Three strictly correlated electrons in a dot of 10 squares

In the continuous plane, the density ρ is constant on unit squares, listed with their lowest corners: A (0,0) 0.3, B (0,1) 0.5, C (1,1) 0.35, D (2,1) 0.25, E (0,2) 0.45, F (1,2) 0.35, G (2,2) 0.25, H (0,3) 0.1, J (1,3) 0.15, K (2,3) 0.3. Pairs at distance d repel with w = 1/d. V is the least mean repulsion of any plan, a joint distribution of the 3 positions with density ρ.

Bounds on V are rounded outwards (lower ones down, upper ones up). Gaps come from the printed numbers.

With ∫rρ = (3.95, 6.35) and ∫r²ρ = 23.60, the mean d² of a pair is at most (23.60 − 55.93/3) ≈ 4.96, which would need a fixed centre of mass. As w is falling and convex in d², V ≥ 1.347.

A plan on cell centres becomes a continuous one, with the same distances, when all particles slide together across their cells. This one gives V ≤ 1.653:
probability | cells | d² | repulsion, rounded
0.25 | AEG | 4, 8, 4 | 0.500 + 0.354 + 0.500 = 1.354
0.05 | AFH | 5, 9, 2 | 0.447 + 0.333 + 0.707 = 1.487
0.15 | BCJ | 1, 5, 4 | 1.000 + 0.447 + 0.500 = 1.947
0.2 | BDF | 4, 2, 2 | 0.500 + 0.707 + 0.707 = 1.914
0.05 | BDH | 4, 4, 8 | 0.500 + 0.500 + 0.354 = 1.354
0.1 | BFK | 2, 8, 2 | 0.707 + 0.354 + 0.707 = 1.768
0.2 | CEK | 2, 5, 5 | 0.707 + 0.447 + 0.447 = 1.601

For a lower bound, take any plan and round each coordinate up or down at random, independently and without bias, to a mesh of spacing h. That adds a variance of h²/6 on average, so if w″ ≤ κ the repulsion rises by at most κh²/6 for each pair and axis, or κh² in all. Lowering 1/d to (3c² − d²)/(2c³) for d < c makes κ = 2/c³. Whatever the plan, each cell's weight goes equally to its corners, giving node occupations m. So for any potential u on the nodes, the rounded plan costs at least the mesh bound, Σmu + min(repulsion − Σu), minimized over all their configurations. For h = 1 and c = 2.2, with an optimal u rounded:
y = 0, x = 0, 1: m = 0.075, 0.075; u = 0.052, 0.162
y = 1, x = 0, 1, 2, 3: m = 0.2, 0.2875, 0.15, 0.0625; u = 0.276, 0.434, 0.34, 0.158
y = 2, x = 0, 1, 2, 3: m = 0.2375, 0.4125, 0.3, 0.125; u = 0.417, 0.599, 0.528, 0.256
y = 3, x = 0, 1, 2, 3: m = 0.1375, 0.2625, 0.2625, 0.1375; u = 0.323, 0.488, 0.442, 0.187
y = 4, x = 0, 1, 2, 3: m = 0.025, 0.0625, 0.1125, 0.075; u = 0.106, 0.217, 0.175, 0
Rounded down, Σmu is 1.1435 and the minimum is 0.1890, with particles at (0, 2), (2, 2) and (2, 3).

Finer meshes, with upper bounds from sliding plans across cells of side h (the best of which stands for V in gap/V), give
h | nodes | c | mesh bound | κh², rounded up | V ≥ | V ≤ | gap/V | time
1 | 18 | 2.2 | 1.332 | 0.188 | 1.144 | 1.653 | 34% | 0.03 s
1/2 | 55 | 1.9 | 1.429 | 0.073 | 1.356 | 1.534 | 12% | 0.07 s
1/3 | 112 | 1.8 | 1.454 | 0.039 | 1.415 | 1.517 | 6.8% | 0.3 s
1/4 | 189 | 1.7 | 1.472 | 0.026 | 1.446 | 1.510 | 4.2% | 1 s
1/6 | 403 | 1.6 | 1.486 | 0.014 | 1.472 | 1.507 | 2.3% | 10 s

Averages over the finest plan (uncertified):
one electron in | the others' centre | nearest neighbour
A, around (0.5, 0.5) | (1.6, 2.5) | 1.9
B, around (0.5, 1.5) | (1.8, 2.5) | 1.7
C, around (1.5, 1.5) | (1.2, 2.7) | 1.6
D, around (2.5, 1.5) | (0.9, 2.3) | 1.8
E, around (0.5, 2.5) | (1.7, 1.9) | 1.6
F, around (1.5, 2.5) | (1.2, 1.9) | 1.7
G, around (2.5, 2.5) | (0.7, 1.8) | 1.8
H, around (0.5, 3.5) | (1.5, 1.8) | 1.9
J, around (1.5, 3.5) | (1.3, 1.6) | 1.9
K, around (2.5, 3.5) | (0.8, 1.7) | 2.1